The anatomy of a DQG certificate for HOSi⁺, (10e, 9o)

The model geometry is linear, with these bond lengths in Å: Si–O 1.56; O–H 0.97. H is the Coulomb Hamiltonian of 10 electrons in the 9 natural orbitals of a ¹A₁ CASSCF/cc-pVDZ solution, with 6 inner orbitals (4 a₁, 1 b₁, 1 b₂) kept full. This finite model is defined by its integrals in double precision, and its lower bounds say nothing about the continuum.

Orbitals (C2v labels; main atomic weights; outer means beyond the valence shells):
1 (a₁): Si 3sσ
2 (a₁): mainly s (σ); O 2s 76%, Si 3p 14%
3 (a₁): σ(Si–O, O–H); O 2p 72%, H 1s 18%
4 (b₁), 5 (b₂): O 2pπ
6 (b₁), 7 (b₂): partly outer O pπ
8 (a₁): σ*(Si–O, O–H); H 1s 45%, O 2p 22%, non-valence 14%
9 (a₁): σ*(Si–O, O–H); Si 3p 35%, H 1s 18%, non-valence 25%

The determinant Φ with occupations |222220000⟩ lies at −364.1220 hartree. E is H's lowest singlet eigenvalue, in millihartree (mEh) from there, and −E will be called the correlation energy. Which spin and symmetry blocks of the D, Q and G conditions carry the lower bound, and which squares hold its slack?

Energy bounds are rounded outwards (lower ones down, upper ones up). The gaps and percentages that follow come from the printed numbers, except the channels' shares in Φ and Ψ, which are rounded to add up to 100%.

⟨H⟩ is linear in the one- and two-electron density matrices (the moments), so its minimum under conditions that every state obeys is a lower bound, here certified in interval arithmetic. The minimizing moments are called the optimum. With annihilators a, occupations n = a†a and their total N, ⟨B†B⟩ ≥ 0 for any linear combination B of monomials aa (D), a†a† (Q) or a†a (G). For aaa (T1) or a†aa (T2), the three-electron terms cancel in ⟨B†B + BB†⟩ ≥ 0. T2′ is ⟨B†B + CC†⟩ ≥ 0, where C is of type a†aa and B adds single annihilators to it. The moments are spin-invariant, and obey the sum rules ⟨X(N − 10)⟩ = ⟨XS_z⟩ = 0 for X = 1 or a†a. So the 10 electrons form 15 singlet and 30 triplet pairs, and the 8 holes 10 and 18. The singlet operators are P(p,q) = (a_p↑a_q↓ + a_q↑a_p↓)/√2, P(p,p) = a_p↑a_p↓ and C(p,q) = (a†_p↑a_q↑ + a†_p↓a_q↓)/√2, and the triplets are represented by R(p,q) = a_p↑a_q↑ and M(p,q) = a†_p↑a_q↓. Each condition thus splits into a singlet and a triplet channel, which are matrices with a row for each operator.

Full CI (1,436 ¹A₁ functions) gives a state Ψ with the leading weights |222220000⟩ 0.954, |222111100⟩ 0.0076, |222022000⟩ 0.0050, |222200200⟩ 0.0050, |221121010⟩ 0.0045, |221210110⟩ 0.0045 and occupations 1.999, 1.986, 1.978, 1.971, 1.971, 0.029, 0.029, 0.021, 0.016. Ψ proves E ≤ −137.498 and is numerically exact, so a lower bound's gap to that is its own slack. DQG gives E ≥ −149.18 in 0.8 s, a gap of 11.682 mEh, or 8.5% of the correlation energy.

The multipliers found write H − L = Σ w B†B, with L the bound and w ≥ 0 in mEh, up to the sum rules and the spin average. So in Φ the squares add up to −L = 149.18 mEh. These are the largest, with the leading terms of each normalized B (all such details are uncertified).
block | terms of B that annihilate Φ | its other terms | w | ⟨B†B⟩ in Φ | product
G singlet A₁ | 0.51 C(2,9) + 0.50 C(3,8) + 0.43 C(4,6) + … | −0.21 C(1,1) + 0.13 C(6,4) + 0.13 C(7,5) + 0.11 C(8,3) + 0.08 C(9,2) + … | 2034 | 0.053 | 108
G triplet A₁ | 0.52 M(3,8) + 0.51 M(2,9) + 0.40 M(4,6) + … | −0.06 M(6,4) − 0.06 M(7,5) − 0.05 M(8,3) − 0.04 M(9,2) + 0.01 M(9,1) + … | 1087 | 0.012 | 13.0
Q singlet A₁ | 0.57 P†(2,2) + 0.46 P†(4,4) + 0.46 P†(5,5) + … | 0.06 P†(8,8) + 0.05 P†(6,6) + 0.05 P†(7,7) + 0.05 P†(9,9) | 454 | 0.011 | 4.99
D singlet A₁ | 0.54 P(6,6) + 0.54 P(7,7) + 0.51 P(8,8) + … | 0.06 P(4,4) + 0.06 P(5,5) + 0.05 P(2,2) + 0.05 P(3,3) + 0.02 P(1,1) + … | 320 | 0.012 | 3.84
That is 87% of the sum.

In Ψ they add up to the gap, and the bound would be exact if every B annihilated Ψ. These are the largest there.
block | terms of B that annihilate Φ | its other terms | w | ⟨B†B⟩ in Ψ | product
G singlet B₁ | 0.69 C(2,6) + 0.58 C(4,9) + 0.25 C(2,4) + … | 0.03 C(9,4) + 0.03 C(6,2) − 0.01 C(6,1) + … | 705 | 0.0012 | 0.846
G singlet B₂ | 0.69 C(2,7) + 0.58 C(5,9) + 0.25 C(2,5) + … | 0.03 C(9,5) + 0.03 C(7,2) − 0.01 C(7,1) + … | 705 | 0.0012 | 0.846
G singlet A₁ | 0.51 C(2,9) + 0.50 C(3,8) + 0.43 C(4,6) + … | −0.21 C(1,1) + 0.13 C(6,4) + 0.13 C(7,5) + 0.11 C(8,3) + 0.08 C(9,2) + … | 2034 | 0.00036 | 0.732
G singlet A₁ | 0.51 C(2,3) + 0.50 C(2,8) + 0.40 C(9,8) + … | 0.15 C(3,3) − 0.07 C(1,1) − 0.03 C(4,4) − 0.03 C(5,5) + … | 846 | 0.00075 | 0.635
That is 26% of the sum.

Each channel's share of those two sums, over all its squares before rounding, and the bound without it:
channel | rows | in Φ | in Ψ | E ≥ without it | factor on the gap
D singlet | 45 | 3% | 3% | −152.59 | ×1.29
D triplet | 36 | < 1% | < 1% | −149.18 | ×1.00
Q singlet | 45 | 6% | 9% | −156.80 | ×1.65
Q triplet | 36 | < 1% | 11% | −150.21 | ×1.09
G singlet | 81 | 78% | 60% | −1066 | ×79.5
G triplet | 81 | 13% | 17% | −161.0 | ×2.01

Without the G singlet, the optimum violates G, for example on orbitals 3 [σ(Si–O, O–H)], 4, 5 [O 2pπ], 6, 7 [partly outer O pπ] and 8 [σ*(Si–O, O–H)]. Take B₁ = a†₇↑a₅↑, B₂ = a†₄↑a₆↑ and B₃ = a†₃↑a₈↑.
rounded mean of | Ψ | optimum
B₁†B₁ = n₅↑(1−n₇↑) = n₅↑ − n₅↑n₇↑ | 0.985 | 0.901
B₂†B₂ = (1−n₄↑)n₆↑ = n₆↑ − n₄↑n₆↑ | 0.013 | 0.099
B₃†B₃ = (1−n₃↑)n₈↑ = n₈↑ − n₃↑n₈↑ | 0.010 | 0.099
B₁†B₂ = a†₅↑a₇↑a†₄↑a₆↑ = a†₄↑a†₅↑a₇↑a₆↑ | −0.036 | −0.297
B₁†B₃ = a†₅↑a₇↑a†₃↑a₈↑ = −a†₃↑a†₅↑a₈↑a₇↑ | −0.028 | −0.297
B₂†B₃ = a†₆↑a₄↑a†₃↑a₈↑ = −a†₃↑a†₆↑a₈↑a₄↑ | 0.009 | 0.000
For B = B₁ + 2B₂ + 2B₃, the last column gives ⟨B†B⟩ = 0.901 + 4×0.099 + 4×0.099 − 4×0.297 − 4×0.297 + 8×0.000 = −0.683, against 0.893 in Ψ.

Without the G triplet, the optimum violates G, for example on orbitals 4, 5 [O 2pπ] and 6, 7 [partly outer O pπ]. Take B₁ = a†₆↑a₄↓, B₂ = a†₇↑a₅↓ and B₃ = a†₄↑a₆↓.
rounded mean of | Ψ | optimum
B₁†B₁ = n₄↓(1−n₆↑) = n₄↓ − n₄↓n₆↑ | 0.9776 | 0.9764
B₂†B₂ = n₅↓(1−n₇↑) = n₅↓ − n₅↓n₇↑ | 0.9776 | 0.9764
B₃†B₃ = (1−n₄↑)n₆↓ = n₆↓ − n₄↑n₆↓ | 0.0063 | 0.0107
B₁†B₂ = a†₄↓a₆↑a†₇↑a₅↓ = −a†₄↓a†₇↑a₆↑a₅↓ | 0.0026 | 0.0035
B₁†B₃ = a†₄↓a₆↑a†₄↑a₆↓ = −a†₄↑a†₄↓a₆↓a₆↑ | 0.0724 | 0.0975
B₂†B₃ = a†₅↓a₇↑a†₄↑a₆↓ = a†₄↑a†₅↓a₇↑a₆↓ | 0.0145 | 0.0447
For B = 2B₁ + B₂ − 18B₃, the last column gives ⟨B†B⟩ = 4×0.9764 + 0.9764 + 324×0.0107 + 4×0.0035 − 72×0.0975 − 36×0.0447 = −0.2664, against 1.2048 in Ψ.

Without the Q singlet, the optimum violates Q, for example on orbitals 3 [σ(Si–O, O–H)] and 4, 5 [O 2pπ]. Take B₁ = a†₅↑a†₅↓, B₂ = a†₄↑a†₄↓ and B₃ = a†₃↑a†₃↓.
rounded mean of | Ψ | optimum
B₁†B₁ = (1−n₅↑)(1−n₅↓) = 1 − n₅↑ − n₅↓ + n₅↑n₅↓ | 0.006 | 0.004
B₂†B₂ = (1−n₄↑)(1−n₄↓) = 1 − n₄↑ − n₄↓ + n₄↑n₄↓ | 0.006 | 0.004
B₃†B₃ = (1−n₃↑)(1−n₃↓) = 1 − n₃↑ − n₃↓ + n₃↑n₃↓ | 0.004 | 0.004
B₁†B₂ = a₅↓a₅↑a†₄↑a†₄↓ = a†₄↑a†₄↓a₅↓a₅↑ | 0.001 | −0.005
B₁†B₃ = a₅↓a₅↑a†₃↑a†₃↓ = a†₃↑a†₃↓a₅↓a₅↑ | 0.001 | −0.005
B₂†B₃ = a₄↓a₄↑a†₃↑a†₃↓ = a†₃↑a†₃↓a₄↓a₄↑ | 0.001 | −0.005
For B = B₁ + B₂ + B₃, the last column gives ⟨B†B⟩ = 0.004 + 0.004 + 0.004 − 2×0.005 − 2×0.005 − 2×0.005 = −0.018, against 0.022 in Ψ.

Without the D singlet, the optimum violates D, for example on orbitals 4 [O 2pπ], 6 [partly outer O pπ] and 8 [σ*(Si–O, O–H)]. Take B₁ = a₄↓a₄↑, B₂ = a₆↓a₆↑ and B₃ = a₈↓a₈↑.
rounded mean of | Ψ | optimum
B₁†B₁ = n₄↑n₄↓ | 0.9772 | 0.9773
B₂†B₂ = n₆↑n₆↓ | 0.0058 | 0.0052
B₃†B₃ = n₈↑n₈↓ | 0.0041 | 0.0041
B₁†B₂ = a†₄↑a†₄↓a₆↓a₆↑ | −0.0724 | −0.0795
B₁†B₃ = a†₄↑a†₄↓a₈↓a₈↑ | −0.0066 | −0.0206
B₂†B₃ = a†₆↑a†₆↓a₈↓a₈↑ | 0.0010 | −0.0042
For B = B₁ + 7B₂ + 5B₃, the last column gives ⟨B†B⟩ = 0.9773 + 49×0.0052 + 25×0.0041 − 14×0.0795 − 10×0.0206 − 70×0.0042 = −0.2784, against 0.3543 in Ψ.

Without the Q triplet, the optimum violates Q, for example on orbitals 1 [Si 3sσ] and 6 [partly outer O pπ]. For B = a†₁↑a†₆↑, B†B = (1−n₁↑)(1−n₆↑) = 1 − n₁↑ − n₆↑ + n₁↑n₆↑ has the mean 0.0003 in Ψ, but −0.0003 in that optimum.

Dropping a single symmetry block of G gives these lower bounds, and factors on the gap.
symmetry | rows | singlet | triplet
A₁ | 33 | −1066 (×79.5) | −160.2 (×1.94)
A₂ | 8 | −152.97 (×1.32) | −149.32 (×1.01)
B₁ | 20 | −159.2 (×1.86) | −149.46 (×1.02)
B₂ | 20 | −159.2 (×1.86) | −149.46 (×1.02)

Adding three-index channels to DQG, one at a time:
added | rows | E ≥ | gap closed | seconds
T1 doublet | 240 | −142.39 | 58% | 1.4
T1 quartet | 84 | −147.71 | 13% | 0.9
T2′ doublet | 738 | −137.941 | 96% | 7.1
T2′ quartet | 324 | −142.55 | 57% | 1.3
all four | 1386 | −137.941 | 96% | 9.2